Ground-state conditions on ⟨ZZ⟩ for the transverse-field Ising ferromagnet on a modulated honeycomb lattice, J = (−0.6, −0.2, −1), h = 0.5

Spins 1/2 with Pauli matrices X, Y, Z sit on an infinite honeycomb lattice with a periodic pattern of couplings. Its 2D cell has four sites (A1 to A4), and A2(1,0) is A2 shifted by (1,0) cells. Each cell's six bonds form three symmetry classes:
class 1, J₁ = −0.6: A1–A2, A3–A4 (making dimers)
class 2, J₂ = −0.2: A1–A2(1,0), A3–A4(−1,0) (making dimers)
class 3, J₃ = −1: A1–A4(0,−1), A2–A3 (making dimers)
H = Σ J ZᵢZⱼ − h Σ Xᵢ counts each bond once, with h = 0.5. Bound z₃, the mean of ⟨ZZ⟩ over the class-3 bonds, from both sides, for every periodic state that has the least energy per site, e.

Bounds and ranges are rounded outwards (lower ends down, upper ends up). Widths and percentages come from the printed numbers.

Let z₁, z₂, z₃ be the means of ⟨ZZ⟩ over each class and x that of ⟨X⟩ over the sites. Then e = −0.3 z₁ − 0.1 z₂ − 0.5 z₃ − 0.5 x. A ground state is stationary, ⟨[H, O]⟩ = 0 for any local O. It is also stable, ⟨P†[H, P]⟩ ≥ 0, as no local operator P can lower its energy (Bratteli–Kishimoto–Robinson). Both conditions are linear in the state, so they survive averaging over symmetries.

Call A1 site 0 and its neighbours A2, A2(1,0), A4(0,−1) sites 1 to 3. Then
  [H, Z₀]/2i = 0.5 Y₀
  [H, Y₀]/2i = −0.5 Z₀ + 0.6 X₀Z₁ + 0.2 X₀Z₂ + X₀Z₃
For P = aZ₀ + ibY₀, stability reads a²(0.5 x) + 2ab(0.5) + b²(0.5 x + 0.6 z₁ + 0.2 z₂ + z₃) ≥ 0 for all real a and b. So x > 0 and, since |⟨ZZ⟩| ≤ 1, the determinant gives 0.5 x² + 1.8 x ≥ 0.5. That alone proves x ≥ 0.259.
Stationarity of Y₀Z₁, with equivalent strings merged, is
  0.6 x + 0.5 ⟨Y₀Y₁⟩ − 0.5 z₁ + 0.2 ⟨X₀Z₁Z₂⟩ + ⟨X₀Z₁Z₃⟩ = 0.

Any state bounds e from above. These repeat a unit along the given cell vectors, perhaps with commuting or disjoint gates on top, so that interval arithmetic can evaluate them on the infinite lattice.
optimized unit | repeated by | e ≤
four unentangled spins | (1,0) (0,1) | −0.9694
four spins with 6 commuting gates exp(−iθSᶻSᶻ), one a bond, in local axes | (1,0) (0,1) | −0.9705
one 16-site cluster | (3,−1) (1,1) | −0.9705
one 12-site cluster joined by two 4-site gates | (2,−1) (1,1) | −0.9706

The matrix ⟨P†Q⟩ over any list of operators is positive semidefinite in every state. A ground state averaged over symmetries keeps its energy, so entries can be equated under translations and 4 point operations, and many vanish or coincide by spin symmetries and time reversal. Optimizing over the remaining entries, or moments, is a semidefinite program, whose dual certificate is verified in interval arithmetic. The list is centred on A1, with 1 included, and reach is the sum of an operator's sites' distances from the centre, in bonds. This positivity uses X, Y, Z to reach 3 (57); H's own bond strings to reach 3 (9); other Pauli strings on bonds to reach 1 (24); products of spins two steps apart to reach 2 (81). Stability uses X, Y, Z to reach 2 (30); bond strings to reach 1 (27). The equations come from those short products O of two listed operators whose commutator needs no new moment. Each row minimizes and maximizes z₃, and also e where no trial energy is assumed.
row | constraints | moments | equations | z₃ | width, of the possible 2 | e | seconds for z₃
1 | positivity, and e at most the unentangled state's | 1100 | 0 | 0.887 to 0.944 | 2.9% | ≥ −0.9716 | 2
2 | positivity, and e at most the best trial state's | 1100 | 0 | 0.898 to 0.936 | 1.9% | ≥ −0.9716 | 2
3 | positivity and stationarity, with no trial state | 1100 | 37 | −0.985 to 0.985 | 99% | −0.9715 to 0.9715 | 2
4 | row 3, and stability for P on one site | 1100 | 37 | 0.254 to 0.925 | 34% | −0.9715 to −0.5450 | 2
5 | row 3, and stability for sums of one-site operators | 1121 | 49 | 0.442 to 0.924 | 24% | −0.9715 to −0.5976 | 2
6 | row 5, with bond strings in those sums | 1277 | 121 | 0.607 to 0.921 | 16% | −0.9714 to −0.7464 | 4
7 | row 6 without stationarity | 1277 | 0 | 0.578 to 0.922 | 17% | −0.9716 to −0.7308 | 3
8 | row 6, and e at most the best trial state's | 1277 | 121 | 0.915 to 0.921 | 0.30% | ≥ −0.9714 | 4
9 | row 8 with longer lists | 3183 | 323 | 0.918 to 0.921 | 0.15% | ≥ −0.9709 | 51

Row 9 takes H's own bond strings to reach 5 (21); other Pauli strings on bonds to reach 3 (72); three-spin products to reach 2 (81) for positivity and X, Y, Z to reach 3 (57) for stability. The trial energy alone (row 2) leaves a window of 0.038, stability and stationarity alone (row 6) leave 0.314, and together (row 8) they leave 0.006. With no wavefunction at all, the conditions prove e ≤ −0.7464, which is weaker than even the unentangled state.

The rows' certificates aren't printed. Row 9 gives the best lower bound on e, and a trial state the best upper one. So −0.9709 ≤ e ≤ −0.9706. Quantum Monte Carlo on 960 sites at temperature 1/10 gives an uncertified −0.9704 ± 0.0003, which is 0.0002 above the upper bound, but within its error of it.
The result is 0.918 ≤ z₃ ≤ 0.921, from row 9. The unentangled state has 0.923, which is ruled out, and the best trial state has 0.921. Row 8 also bounds other symmetry-averaged means:
mean | proved range
z₁ | 0.908 to 0.918
z₂ | 0.897 to 0.916
x | 0.287 to 0.300
ZZ on A1–A3 (2 steps apart) | 0.905 to 0.916
ZZ on A1–A1(1,0) (2 steps apart) | 0.897 to 0.916
ZZ on A1–A4 (3 steps apart) | 0.898 to 0.917

At other fields, row 6 needs no trial state to give:
h | z₃ | e | width of e's range, relative to its lower end
0.1 | 0.877 to 0.997 | −0.9028 to −0.5008 | 45%
0.3 | 0.679 to 0.972 | −0.9253 to −0.5974 | 35%
0.7 | 0.551 to 0.842 | −1.0437 to −0.9087 | 13%
0.9 | 0.491 to 0.729 | −1.1452 to −1.0778 | 5.9%
1.3 | 0.372 to 0.440 | −1.4414 to −1.4327 | 0.60%